Checking a proposed bound for a Kitaev–Γ model on a triangle

Each site has a spin ½ with Pauli matrices X, Y, Z, and a string is a product of these. A bound on the lowest eigenvalue E₀ is claimed by adding the numbered lines. Is the proof sound, and is the claim true?
  (a) H = −3Y₁Y₂ − 3Z₁Z₃ − 3X₂X₃ + X₁Z₂ + Z₁X₂ + X₁Y₃ + Y₁X₃ + Y₂Z₃ + Z₂Y₃
    (1) X₁Z₂ + X₁Y₃ + Z₂Y₃ ≥ −1, as the strings commute, and their product keeps the three terms from all being negative
    (2) Z₁X₂ + Y₁X₃ + Y₂Z₃ ≥ −√3, as these anticommute
    (3) −3Y₁Y₂ − 3X₂X₃ − 3Z₁Z₃ ≥ −3√3, as these anticommute
    Claim: E₀ ≥ −1 − 4√3
  (b) H = −Z₁Z₂ − Y₁Y₃ − X₂X₃ − X₁Y₂ − Y₁X₂ − X₁Z₃ − Z₁X₃ − Y₂Z₃ − Z₂Y₃
    (1) −Y₁X₂ ≥ −1
    (2) −Z₁Z₂ − X₂X₃ − X₁Z₃ ≥ −1, as when one string is ±1 the rest have mean 0
    (3) −X₁Y₂ − Z₁X₃ − Z₂Y₃ ≥ −√3, as these anticommute
    (4) −Y₂Z₃ − Y₁Y₃ ≥ −1, as when one string is ±1 the rest have mean 0
    Claim: E₀ ≥ −3 − √3
  (c) H = −2X₁X₂ − 2Z₁Z₃ − 2Y₂Y₃ − Y₁Z₂ − Z₁Y₂ − X₁Y₃ − Y₁X₃ − X₂Z₃ − Z₂X₃
    (1) −Y₁Z₂ − Y₁X₃ − Z₂X₃ ≥ −1, as one term is frustrated
    (2) −2X₁X₂ − 2Z₁Z₃ − 2Y₂Y₃ ≥ −2√3, as these anticommute
    (3) −Z₁Y₂ − X₂Z₃ − X₁Y₃ ≥ −√3, as these anticommute
    Claim: E₀ ≥ −1 − 3√3
  (d) H = −2Z₁Z₂ − 2Y₁Y₃ − 2X₂X₃ + X₁Y₂ + Y₁X₂ + X₁Z₃ + Z₁X₃ + Y₂Z₃ + Z₂Y₃
    (1) −2Z₁Z₂ + X₁Y₂ + Y₁X₂ ≥ −2, as one term is frustrated
    (2) Z₁X₃ + Y₂Z₃ ≥ −√2, as these anticommute
    (3) −2X₂X₃ − 2Y₁Y₃ ≥ −2√2, as these anticommute
    (4) X₁Z₃ + Z₂Y₃ ≥ −√2, as these anticommute
    Claim: E₀ ≥ −2 − 4√2

Proved bounds are rounded outwards (lower ones down, upper ones up). Percentages come from the rounded numbers as printed.

(a) Line by line:
(1) (X₁Z₂)(X₁Y₃) = Z₂Y₃, so when the first two terms are negative the third is positive. The cheapest term to give up leaves −1.
(2) (Z₁X₂ + Y₁X₃ + Y₂Z₃)² = 3, so the minimum is −√3.
(3) (−3Y₁Y₂ − 3X₂X₃ − 3Z₁Z₃)² = 27, so the minimum is −3√3.
The left sides add up to H. So the proof is sound, and E₀ ≥ −1 − 4√3 ≥ −7.9283.

For an upper bound, take the state (unnormalized, with Z = 1 on ↑):
  (1 + 5i)|↑↑↑⟩ + (−1 − 2i)|↑↑↓⟩ − 2i|↑↓↑⟩ + (3 + 2i)|↑↓↓⟩ + (1 + i)|↓↑↑⟩ + 7|↓↑↓⟩ + (2 − 2i)|↓↓↑⟩ + (3 + 4i)|↓↓↓⟩ on sites 1, 2 and 3, with ⟨X₁Z₂⟩ = −1/3, ⟨X₁Y₃⟩ = −10/33, ⟨Y₁Y₂⟩ = ⟨Z₁Z₃⟩ = ⟨X₂X₃⟩ = 19/33, ⟨Y₁X₃⟩ = ⟨Z₁X₂⟩ = ⟨Y₂Z₃⟩ = −19/33, ⟨Z₂Y₃⟩ = −4/11
This gives ⟨H⟩ = −3·(19/33) − 3·(19/33) − 3·(19/33) − 1/3 − 19/33 − 10/33 − 19/33 − 19/33 − 4/11 = −87/11 ≤ −7.9090.

Hence −7.9283 ≤ E₀ ≤ −7.9090, a gap of 0.24% of the trial energy's depth below the spectrum's mean (at 0). Numerically (uncertified) E₀ ≈ −7.9282, so the upper bound has all of the slack, but for rounding.

(b) Line by line:
(1) (−Y₁X₂)² = 1, so the minimum is −1.
(2) (−Z₁Z₂ − X₂X₃ − X₁Z₃)² = 3, so the minimum is −√3, not −1. It is reached where no one string is ±1.
(3) (−X₁Y₂ − Z₁X₃ − Z₂Y₃)² = 3, so the minimum is −√3.
(4) (−Y₂Z₃ − Y₁Y₃)² = 2, so the minimum is −√2, not −1. It is reached where no one string is ±1.
The left sides add up to H. With lines (2) and (4) corrected, the argument proves only E₀ ≥ −1 − √3 − √3 − √2 = −1 − √2 − 2√3 ≥ −5.8784, against the claimed −3 − √3 ≈ −4.7321.

For an upper bound, take the state:
  7|↑↑↑⟩ + (3 + 3i)|↑↑↓⟩ + (1 + 3i)|↑↓↑⟩ + (2 + i)|↑↓↓⟩ + (3 + i)|↓↑↑⟩ + (−2 + i)|↓↑↓⟩ + 5i|↓↓↑⟩ on sites 1, 2 and 3, with ⟨X₁Y₂⟩ = ⟨X₁Z₃⟩ = ⟨Y₂Z₃⟩ = 39/61, ⟨Y₁X₂⟩ = ⟨Y₁Y₃⟩ = ⟨Z₁Z₂⟩ = ⟨Z₁X₃⟩ = ⟨X₂X₃⟩ = ⟨Z₂Y₃⟩ = 31/61
This gives ⟨H⟩ = −31/61 − 31/61 − 31/61 − 39/61 − 31/61 − 39/61 − 31/61 − 39/61 − 31/61 = −303/61 ≤ −4.9672. That is below the claimed bound, so the claim is false.

Hence −5.8784 ≤ E₀ ≤ −4.9672, a gap of 18% of the trial energy's depth below the spectrum's mean (at 0). Numerically E₀ ≈ −5.0000, so the lower bound has 96% of the slack.

(c) Line by line:
(1) (−Y₁Z₂)(−Y₁X₃) = Z₂X₃, so when the first two terms are negative the third is negative too. The least value is −3, not −1.
(2) (−2X₁X₂ − 2Z₁Z₃ − 2Y₂Y₃)² = 12, so the minimum is −2√3.
(3) (−Z₁Y₂ − X₂Z₃ − X₁Y₃)² = 3, so the minimum is −√3.
The left sides add up to H. With line (1) corrected, the argument proves only E₀ ≥ −3 − 2√3 − √3 = −3 − 3√3 ≥ −8.1962, against the claimed −1 − 3√3 ≈ −6.1962.

For an upper bound, take the state:
  6|↑↑↑⟩ + (2 + i)|↑↑↓⟩ + (3 + 3i)|↑↓↑⟩ + (−2 + i)|↑↓↓⟩ + (1 + 2i)|↓↑↑⟩ + 4i|↓↑↓⟩ + (2 + i)|↓↓↑⟩ on sites 1, 2 and 3, with ⟨X₁X₂⟩ = ⟨X₁Y₃⟩ = ⟨Z₁Y₂⟩ = ⟨Z₁Z₃⟩ = ⟨X₂Z₃⟩ = ⟨Y₂Y₃⟩ = 5/9, ⟨Y₁Z₂⟩ = ⟨Y₁X₃⟩ = ⟨Z₂X₃⟩ = 23/45
This gives ⟨H⟩ = −2·(5/9) − 2·(5/9) − 2·(5/9) − 23/45 − 5/9 − 5/9 − 23/45 − 5/9 − 23/45 = −98/15 ≤ −6.5333. That is below the claimed bound, so the claim is false.

Hence −8.1962 ≤ E₀ ≤ −6.5333, a gap of 25% of the trial energy's depth below the spectrum's mean (at 0). Numerically E₀ ≈ −6.5678, so the lower bound has 98% of the slack.

(d) Line by line:
(1) (−Z₁Z₂)(X₁Y₂) = −Y₁X₂, so when the first two terms are negative the third is negative too. The least value is −4, not −2.
(2) (Z₁X₃ + Y₂Z₃)² = 2, so the minimum is −√2.
(3) (−2X₂X₃ − 2Y₁Y₃)² = 8, so the minimum is −2√2.
(4) (X₁Z₃ + Z₂Y₃)² = 2, so the minimum is −√2.
The left sides add up to H. With line (1) corrected, the argument proves only E₀ ≥ −4 − √2 − 2√2 − √2 = −4 − 4√2 ≥ −9.6569, against the claimed −2 − 4√2 ≈ −7.6569.

For an upper bound, take the state:
  7|↑↑↑⟩ + (−4 − 5i)|↑↑↓⟩ − 2i|↑↓↑⟩ + (2 − i)|↑↓↓⟩ + (−2 − 2i)|↓↑↑⟩ + (−3 − i)|↓↑↓⟩ + (−2 − 3i)|↓↓↑⟩ − 3|↓↓↓⟩ on sites 1, 2 and 3, with ⟨X₁Y₂⟩ = −54/139, ⟨X₁Z₃⟩ = −38/139, ⟨Y₁X₂⟩ = −90/139, ⟨Y₁Y₃⟩ = 76/139, ⟨Z₁Z₂⟩ = 85/139, ⟨Z₁X₃⟩ = −80/139, ⟨X₂X₃⟩ = 78/139, ⟨Y₂Z₃⟩ = −46/139, ⟨Z₂Y₃⟩ = −68/139
This gives ⟨H⟩ = −2·(85/139) − 2·(76/139) − 2·(78/139) − 54/139 − 90/139 − 38/139 − 80/139 − 46/139 − 68/139 = −854/139 ≤ −6.1438. That does not contradict the claim.

On any set of mutually anticommuting strings P, Σ⟨P⟩² ≤ 1, because the operator Σ⟨P⟩P has the mean Σ⟨P⟩² and squares to that same number. These inequalities can be added with weights. The weighted sets
  1 × {Z₁Z₂, X₂X₃, X₁Z₃}
  1 × {Z₁Z₂, Y₁Y₃, Y₂Z₃}
  1 × {Y₁Y₃, X₂X₃, X₁Y₂}
  1 × {Y₁X₂, Z₁X₃, Z₂Y₃}
add up to 2⟨Z₁Z₂⟩² + 2⟨Y₁Y₃⟩² + 2⟨X₂X₃⟩² + ⟨X₁Y₂⟩² + ⟨Y₁X₂⟩² + ⟨X₁Z₃⟩² + ⟨Z₁X₃⟩² + ⟨Y₂Z₃⟩² + ⟨Z₂Y₃⟩² ≤ 4. By Cauchy–Schwarz, with each squared coupling divided by its coefficient in that sum,
  ⟨H⟩² ≤ 4·(4/2 + 4/2 + 4/2 + 1 + 1 + 1 + 1 + 1 + 1) = 48,
so E₀ ≥ −4√3 ≥ −6.9283. The claim is true, though its proof was not sound.

Hence −6.9283 ≤ E₀ ≤ −6.1438, a gap of 13% of the trial energy's depth below the spectrum's mean (at 0). Numerically E₀ ≈ −6.1962, so the lower bound has 93% of the slack.